A one-dimensional cluster ABCD with contact forces

The real line holds one particle A of mass 1, one particle B of mass 2, one particle C of mass 1 and one particle D of mass 2. H = Σpᵢ²/2mᵢ + Σgᵢⱼδ(xᵢ − xⱼ) over six pairs (ħ = 1), where g(AB) = −4, g(AC) = −1, g(AD) = 1, g(BC) = −1, g(BD) = −2 and g(CD) = −2. Is ABCD stable, and where is the bottom E of its spectrum?

Decimal bounds, including those on the margin of stability, are rounded outwards (lower ones down, upper ones up). Percentages come from the printed bounds.

A pair of reduced mass μ has the cusp exp(−κ|x|), with κ = −μg: κ(AB) = 4 × 2/3 = 8/3, κ(AC) = 1 × 1/2 = 1/2, κ(AD) = −1 × 2/3 = −2/3, κ(BC) = 1 × 2/3 = 2/3, κ(BD) = 2 × 1 = 2 and κ(CD) = 2 × 2/3 = 4/3. So AB is bound at −½ × 8/3 × 4 = −16/3, AC is bound at −½ × 1/2 × 1 = −1/4, BC is bound at −½ × 2/3 × 1 = −1/3, BD is bound at −½ × 2 × 2 = −2 and CD is bound at −½ × 4/3 × 2 = −4/3.

Hall–Post: the internal kinetic energy is the sum of the pairs' relative ones with weights (mᵢ + mⱼ)/6, and each weight divides that pair's energy. Dropping the AD repulsion leaves E ≥ −(16/3)/(1/2) − (1/4)/(1/3) − (1/3)/(1/2) − 2/(2/3) − (4/3)/(1/2) = −71/4 = −17.7500.

Barta: E is at least the least Hψ/ψ of any positive ψ. The product ψ of the six cusps cancels every δ, and decays in each gap at the rate a = Σκ of the pairs spanning it. With vᵢ = −∂ᵢ ln ψ/mᵢ, the twelve orderings up to reflection have
ordering | a | v | Hψ/ψ = −Σ½mv² | probability, rounded to sum to 1
ABCD | 5/2, 5/2, 8/3 | −5/2, 0, −1/6, 4/3 | −59/12 | 0.1645
ABDC | 5/2, 5/2, 5/2 | −5/2, 0, 0, 5/2 | −25/4 | 0.1755
ACBD | 5/2, 4, 8/3 | −5/2, −3/2, 2/3, 4/3 | −233/36 | 0.1028
ACDB | 5/2, 4, 16/3 | −5/2, −3/2, −2/3, 8/3 | −425/36 | 0.0514
ADBC | 5/2, 13/2, 5/2 | −5/2, −2, 2, 5/2 | −57/4 | 0.0675
ADCB | 5/2, 13/2, 16/3 | −5/2, −2, 7/6, 8/3 | −179/12 | 0.0317
BACD | 16/3, 5/2, 8/3 | −8/3, 17/6, −1/6, 4/3 | −155/12 | 0.0771
BADC | 16/3, 5/2, 5/2 | −8/3, 17/6, 0, 5/2 | −57/4 | 0.0823
BCAD | 16/3, 13/2, 8/3 | −8/3, −7/6, 23/6, 4/3 | −203/12 | 0.0297
BDAC | 16/3, 4, 5/2 | −8/3, 2/3, 3/2, 5/2 | −425/36 | 0.0514
CABD | 5/2, 4, 8/3 | −5/2, −3/2, 2/3, 4/3 | −233/36 | 0.1028
CBAD | 5/2, 13/2, 8/3 | −5/2, −2, 23/6, 4/3 | −65/4 | 0.0633
The least value, in BCAD, proves E ≥ −203/12 ≥ −16.9167. The probabilities go as 1/Πa, and averaging with their unrounded values gives E ≤ −115/12 ≤ −9.5833.

The v need not be a gradient. Squaring ∂ᵢ + mᵢvᵢ proves E ≥ −max Σ½mv² whenever the separation speeds of two neighbours, before and after their exchange, add up to at least −2g: 8 for AB, 2 for AC, −2 for AD, 2 for BC, 4 for BD and 4 for CD. The optimum rounds to this, with v reversed and negated in mirror images.
ordering | v | Σ½mv²
ABCD | −3.72, 0.04, 0.02, 1.82 | 10.2334
ABDC | −3.54, −0.11, 0.51, 2.71 | 10.21005
ACBD | −3.29, −1.49, 0.53, 1.85 | 10.2255
ACDB | −2.5, −1.68, −0.3, 2.38 | 10.2906
ADBC | −1.98, −1.76, 1.62, 2.27 | 10.25865
ADCB | −1.91, −1.73, 0.89, 2.24 | 10.2306
BACD | −2.47, 1.77, −0.05, 1.6 | 10.2286
BADC | −2.22, 2.35, −0.09, 2.26 | 10.25155
BCAD | −2.09, −0.73, 3.09, 0.91 | 10.2367
BDAC | −2.5, 0.73, 1.17, 2.35 | 10.2286
CABD | −2.68, −2.48, 0.9, 1.67 | 10.2653
CBAD | −2.1, −1.46, 3.16, 0.94 | 10.213
In ABDC, for instance, AB has 3.43 + 4.57 = 8 with BADC, BD has 0.62 + 3.38 = 4 with ADBC and DC has 2.2 + 1.8 = 4 with ABCD. Hence E ≥ −10.2906.

For an upper bound, let the rate in a gap depend freely on the two groups that it separates: a = 3 for A–BCD, 5 for B–ACD, 2.5 for C–ABD, 3 for D–ABC, 3 for AB–CD, 4.4 for AC–BD and 6 for AD–BC.
ordering | probability | v | Σ½mv² | contacts Σga
ABCD | 0.1295 | −3, 0, 0, 1.5 | 6.750 | −12 − 3 − 6 = −21
ABDC | 0.1554 | −3, 0, 0.25, 2.5 | 7.688 | −12 − 6 − 5 = −23
ACBD | 0.0883 | −3, −1.4, 0.7, 1.5 | 8.220 | −3 − 4.4 − 6 = −13.4
ACDB | 0.0530 | −3, −1.4, −0.3, 2.5 | 11.82 | −3 − 8.8 − 10 = −21.8
ADBC | 0.0777 | −3, −1.5, 1.75, 2.5 | 12.94 | 3 − 12 − 2.5 = −11.5
ADCB | 0.0389 | −3, −1.5, 1, 2.5 | 13.50 | 3 − 12 − 5 = −14
BACD | 0.0777 | −2.5, 2, 0, 1.5 | 10.50 | −20 − 3 − 6 = −29
BADC | 0.0933 | −2.5, 2, 0.25, 2.5 | 11.44 | −20 + 3 − 5 = −22
BCAD | 0.0389 | −2.5, −1, 3, 1.5 | 13.50 | −5 − 6 + 3 = −8
BDAC | 0.0636 | −2.5, 0.3, 1.9, 2.5 | 11.27 | −10 + 4.4 − 2.5 = −8.1
CABD | 0.1060 | −2.5, −1.9, 0.7, 1.5 | 7.670 | −2.5 − 17.6 − 6 = −26.1
CBAD | 0.0777 | −2.5, −1.75, 3, 1.5 | 12.94 | −2.5 − 24 + 3 = −23.5
The unrounded entries give E ≤ −9.9018, and sums of 3, 8 and 24 such functions give −9.9570, −10.0062 and −10.0204 (1.2 s).

Against E ≤ −10.0204, relative gaps are 77% for Hall–Post, 69% for Barta and 2.2% for the unrounded v, whose bound is −10.2378 (30 ms). Dropping the AD repulsion lowers that to −11.466. Uncertified, the optimum's multipliers (and the trial state) give probability 0.135 (0.150) to ABDC, 0.101 (0.117) to ABCD and 0.095 (0.104) to CABD, the trial state's three likeliest orderings, while ⟨δ⟩ is 2.68 (2.66) for AB, 1.29 (1.30) for AC, 0.99 (1.18) for AD, 1.56 (1.55) for BC, 2.22 (2.14) for BD and 1.72 (1.72) for CD.

The same bound on the fragments gives thresholds of at least −6.6673 for C + ABD, −20/3 for AB + CD, at least −6.5278 for D + ABC, at least −4.5756 for A + BCD, −9/4 for AC + BD, at least −1.4697 for B + ACD and −1/3 for AD + BC. So ABCD is stable, by at least 3.3531, or about 33% of |E|.